Is there a bond in the 10mσ state of BH⁵⁺?

An electron in ℝ³ has H = −½Δ − 5/r_A − 1/r_B in atomic units, with A and B fixed R apart. In ξ = (r_A+r_B)/R and η = (r_B−r_A)/R, the level that becomes 10m in the united atom, 10mσ, has axial angular momentum m = 0, no node in ξ and 9 nodes in η. With its energy E(R), does W = E + 5/R have a well, or dip under its limit at infinite R?

Bounds are rounded outwards (lower ones down, upper ones up), with the well's depth rounded down and distances after "good to" up. The percentage comes from the printed numbers.

The levels 1sσ, 2pσ, … differ only in η nodes and never cross. At large R the first 9 go to A's n = 1 to 8 and B's n = 1, so 10mσ ends at −25/162 on A, with n = 9 and parabolic numbers n₁ = 0, n₂ = 8. There W ≈ −25/162 + 4/R − 108/(5R²) − 492.5/R³ (uncertified), which repels at long range through the charges 1 and 4 of the fragments.

With E = −2p²/R², 2r_Ar_B(H−E) is the sum of X = −∂(ξ²−1)∂ + p²(ξ²−1) − 6Rξ on ξ > 1 and Y = −∂(1−η²)∂ + p²(1−η²) − 4Rη on |η| < 1. X's lowest eigenvalue α and Y's tenth β grow with p and cancel at the level, so 10mσ lies above a trial energy exactly when α + β > 0 there. On Laguerre and Legendre series, X and Y are diagonal plus a sum of squares. Dropping the squares beyond a cut gives exact floors under α and β, and zeroing the coefficients beyond it gives ceilings.
An uncertified scan of the curve suggests three distances, and their energies the trial value W = −0.129, where p² = 2.5R + 0.0645R²:
R = 50, p² ≈ 286.25: α ≥ −276 and β ≥ 278, so α + β ≥ 2.
R = 60, p² ≈ 382.20: α ≤ −330.17 and β ≤ 329.93, so α + β ≤ −0.24.
R = 70, p² ≈ 491.05: α ≥ −385.2 and β ≥ 385.5, so α + β ≥ 0.3.
So W is under −0.129 at 60 but above it at 50 and 70, and has a minimum between. Shorter cuts at N Laguerre and L Legendre terms show how many that takes:
N | L | W(50) ≥ | W(60) ≤ | W(70) ≥ | well? | time
2 | 17 | −0.3874 | −0.0880 | −1.1393 | undecided | 9 ms
2 | 19 | −0.2740 | −0.1030 | −0.6498 | undecided | 9 ms
2 | 21 | −0.1391 | −0.1168 | −0.4271 | undecided | 10 ms
2 | 24 | −0.1325 | −0.1294 | −0.2103 | undecided | 10 ms
2 | 27 | −0.1302 | −0.1294 | −0.1322 | undecided | 10 ms
3 | 27 | −0.1262 | −0.1295 | −0.1283 | yes | 10 ms

Closer triples narrow it. W(56) is at least 0.00021 under W(54) and 0.00038 under W(58). W(54.6) is at least 0.00012 under W(54.4) and 3.8×10⁻⁵ under W(54.8). W(54.58) is at least 1.9×10⁻⁶ under W(54.56) and 1.2×10⁻⁶ under W(54.6). So a minimum lies within 0.02 of 54.58, where W ≤ −0.13054.

Here are more enclosures along 10mσ. The kinetic energy T, and W's slope, which the virial theorem gives as −(W+T)/R from unrounded values, are uncertified.
R | E | W + 25/162 | T | slope
33 | [−0.2556, −0.2555] | [0.0502, 0.0504] | 0.203 | −0.0030
44 | [−0.2336, −0.2335] | [0.0343, 0.0345] | 0.165 | −0.0010
56 | [−0.2196, −0.2195] | [0.0240, 0.0242] | 0.119 | 0.00020
68 | [−0.2020, −0.2019] | [0.0258, 0.0260] | 0.121 | 0.00011
87 | [−0.1846, −0.1845] | [0.0271, 0.0273] | 0.123 | 4.9×10⁻⁵
134 | [−0.1633, −0.1632] | [0.0283, 0.0285] | 0.153 | −0.00020

To cover the gaps between these points, note that the product RE falls as R grows, with slope −T. So a floor under E at R keeps W ≥ −0.135 inwards as far as (RE + 5)/(−0.135):
E(134) ≥ −0.1633 gives RW ≥ −16.8822, good to 125.1.
E(125.1) ≥ −0.166 gives RW ≥ −15.7666, good to 116.8.
E(116.8) ≥ −0.169 gives RW ≥ −14.7392, good to 109.2.
E(109.2) ≥ −0.1721 gives RW ≥ −13.79332, good to 102.2.
E(102.2) ≥ −0.1755 gives RW ≥ −12.9361, good to 95.9.
E(95.9) ≥ −0.1789 gives RW ≥ −12.15651, good to 90.1.
E(90.1) ≥ −0.1825 gives RW ≥ −11.44325, good to 84.8.
E(84.8) ≥ −0.1862 gives RW ≥ −10.78976, good to 80.
E(80) ≥ −0.19 gives RW ≥ −10.2, good to 75.6.
E(75.6) ≥ −0.194 gives RW ≥ −9.6664, good to 71.7.
In all, 25 steps reach 0, the shortest 1.8 long at R = 55.1. W ≥ −0.1313 takes 52 steps (0.7 s). W ≥ −0.13065 takes 85 steps (1.2 s).

So the least W for R ≤ 134 is in [−0.13065, −0.13054], a gap of 2.4% of the depth 0.00461 that comes next. Leaving the well outwards costs at least 0.00461 hartree, as W(134) ≥ −0.12593. Its bottom is at least 0.023 above −25/162, so this well is only metastable.